Gap of a frustration-free condensate with 4 modes

N bosons with annihilators a, b, c, d have the Hamiltonian H/N, where H = 2B₁†B₁ + B₂†B₂ + 2B₃†B₃ + 2B₄†B₄ + 2B₅†B₅ + B₆†B₆ and
B₁ = a² − 2cd
B₂ = 2ab − ad
B₃ = ab − 2bc
B₄ = ac − 2b²
B₅ = ad − 4c²
B₆ = ad − d²
Bound the least nonzero level Δ as N → ∞.

All bounds are rounded outwards (lower ones down, upper ones up). The percentage width comes from the printed bounds.

H is a sum of positive terms hᵢⱼ, one for each pair of particles. On monomials in the creation operators it acts by differentiation, and is an integer matrix. Two particles: H = [[4,−4], [−8,8]] on a²,cd; H = [[6,−2,−4,0,0], [−2,4,0,−16,−2], [−4,0,8,0,0], [0,−8,0,64,0], [0,−1,0,0,2]] on ab,ad,bc,c²,d²; H = [[2,−8], [−4,16]] on ac,b²; and H = 0 on any other pair. So a pair term has norm at most 66.066.

Upper bounds. A condensate φ on which every B vanishes has zero energy. Move one boson to an eigenvector of the weighted sum of ∇B∇Bᵀ/|φ|². That state is an eigenstate of H/N up to an error of order 1/√N, so each nonzero eigenvalue x is at least Δ. For example, by amplitudes a:b:c:d,
2:1:1:2 has [[24,−4,−32,−6], [−4,24,−8,−4], [−32,−8,88,−8], [−6,−4,−8,12]]/5, x(25x³ − 740x² + 5212x − 10560) = 0, so Δ ≤ 3.910.

Lower bounds. H² sums products of pair terms that coincide (≥ 0), share one particle (T) or are disjoint (R ≥ 0). If T + tR ≥ κH for n particles and some fixed t, averaging over the n-subsets of N particles gives T + tR(n − 3)/(N − 3) ≥ κH(N − 2)/(n − 2). For large N the left side is at most H², so Δ ≥ κ/(n − 2).

Lower bounds on Δ as n grows. Knabe's version uses only the n-particle gap ε and the pair term's norm, and the other columns are κ/(n − 2):
n | largest matrix | gap ε of H ≥ | Knabe (ε − 66.066)/(n − 2) | t = 0 | t = 1 | t = 100 | seconds
3 | 20 | 0.8982 | none | fails (≈ −21) | fails (≈ −21) | fails (≈ −21) | 0.02
4 | 35 | 4.029 | none | fails (≈ −9.6) | fails (≈ −8.1) | fails (≈ −1.6) | 0.02
5 | 56 | 7.703 | none | fails (≈ −6.4) | fails (≈ −4.5) | 3.40 | 0.03
7 | 120 | 16.54 | none | fails (≈ −3.2) | fails (≈ −1.2) | 3.76 | 0.05
10 | 286 | 29.88 | none | fails (≈ −1.4) | 0.751 | 3.843 | 0.3

So 3.843 ≤ Δ ≤ 3.910, a width of 1.7% of the upper bound. A worst state (uncertified) at n = 10, t = 100 has mean composition 39.2:9.3:9.3:42.2%, against 40:10:10:40% for the best condensate above.